Free energy of the spin-½ Kitaev model on the hyperoctagon lattice at T = 2

The infinite hyperoctagon lattice has sites A, B, C and D in each cell (x,y,z). With a bare letter meaning cell 0, the bonds of type 1 are the translates of A–B and C–D(0,1,0); those of type 2 are the translates of A–C(1,0,0) and B–D; those of type 3 are the translates of A–D(0,0,−1) and B–C. Each site has Pauli matrices X, Y, Z, and H is the sum of XᵢXⱼ over bonds of type 1, YᵢYⱼ over bonds of type 2 and ZᵢZⱼ over bonds of type 3. Bound f = −T ln tr e^(−H/T) per site.

Bounds are rounded outwards (lower ones down, upper ones up). Gaps and their scale Δ come from the printed numbers, and Δ is rounded up.

Cover the lattice with copies of a tile of N sites. The product of their Gibbs states gives Nf ≤ −T ln tr e^(−H_tile/T) + ⟨cut bonds⟩ (Gibbs–Bogoliubov). For a lower bound, put bonds related by H's symmetries in one class, and divide each coupling in the tile by the share of its class that the tiles keep. H is then the mean of that tiling's symmetric images, and as f is concave in H, Nf is at least the scaled tile's free energy.

The tile 1 = A, 2 = B, 3 = C, 4 = D has these levels.
even number of ↓: −√3 (×4), √3 (×4)
odd number of ↓: −√3 (×4), √3 (×4)
The trace is 8e^(0.86603) + 8e^(−0.8660) ≈ 22.385, and the cut bonds average zero, so f ≤ −1.5541. Scaling 1–2, 2–3, 2–4 by 2 makes the trace 8e^(1.732) + 8e^(−1.73) ≈ 46.63, so f ≥ −1.9212.

These are the bounds from the most compact tiles found, with times that leave out that search.
N | bonds kept | f ≥ | f ≤ | time
4 | 3 of 6 | −1.9212 | −1.5541 | 0.02 s
8 | 7 of 12 | −1.8717 | −1.5806 | 0.04 s

Now order the sites by z, then y, then x, then letter. Give each a shield, a few earlier sites, and let h be its bonds to earlier sites. By strong subadditivity, f is at least the mean over sites of ⟨h⟩ − T[S(site and shield) − S(shield)]. Each term alone is at least −T ln λmax(R), where R is e^(−h/T) traced over the site.
A has the earlier neighbour D(0,0,−1), and R = 2.255. Its shield then grows by C(0,−1,0), A(−1,0,0), C(1,−1,0).
B has the earlier neighbour A, and R = 2.255. Its shield then grows by C(0,−1,0), A(−1,0,0), D(0,1,−1).
C has the earlier neighbours B, A(−1,0,0), and R = 2.521. Its shield then grows by D(0,1,−1), D(−1,1,−1).
D has the earlier neighbours B, C(0,−1,0), and R = 2.521. Its shield then grows by D(−1,0,0), D(−1,−1,0).
So −(1/2) ln(2.255 × 2.255 × 2.521 × 2.521) gives f ≥ −1.74. The Markov entropy decomposition instead minimizes that mean over density matrices that agree wherever their images under H's symmetries overlap, with shields grown to k sites. Its gap to the best tiling's f ≤ −1.5806 is given relative to Δ = 0.352, the most that the best lower bound lets f lie below −T ln 2.
k | unknown averages | f ≥ | gap/Δ | time
1 | 4 | −1.7376 | 45% | 0.1 s
2 | 10 | −1.7376 | 45% | 0.1 s
3 | 101 | −1.7376 | 45% | 0.4 s
4 | 440 | −1.7376 | 45% | 2 s

These are some uncertified averages in the density matrices that attain those bounds.
average | k = 1 | k = 2 | k = 4
⟨XX⟩ on A, B | −0.439 | −0.439 | −0.439

For comparison, the high-temperature series −T ln 2 − (3/4)T⁻¹ + (5/8)T⁻³ is no bound. It is set beside the bounds on f here.
T | k = 3 ≥ | tiles ≤ | series
8 | −5.639 | −5.599 | −5.638
4 | −2.957 | −2.878 | −2.950
2 | −1.738 | −1.580 | −1.683
1 | −1.292 | −1.001 | −0.818
1/2 | −1.165 | −0.751 | 3.153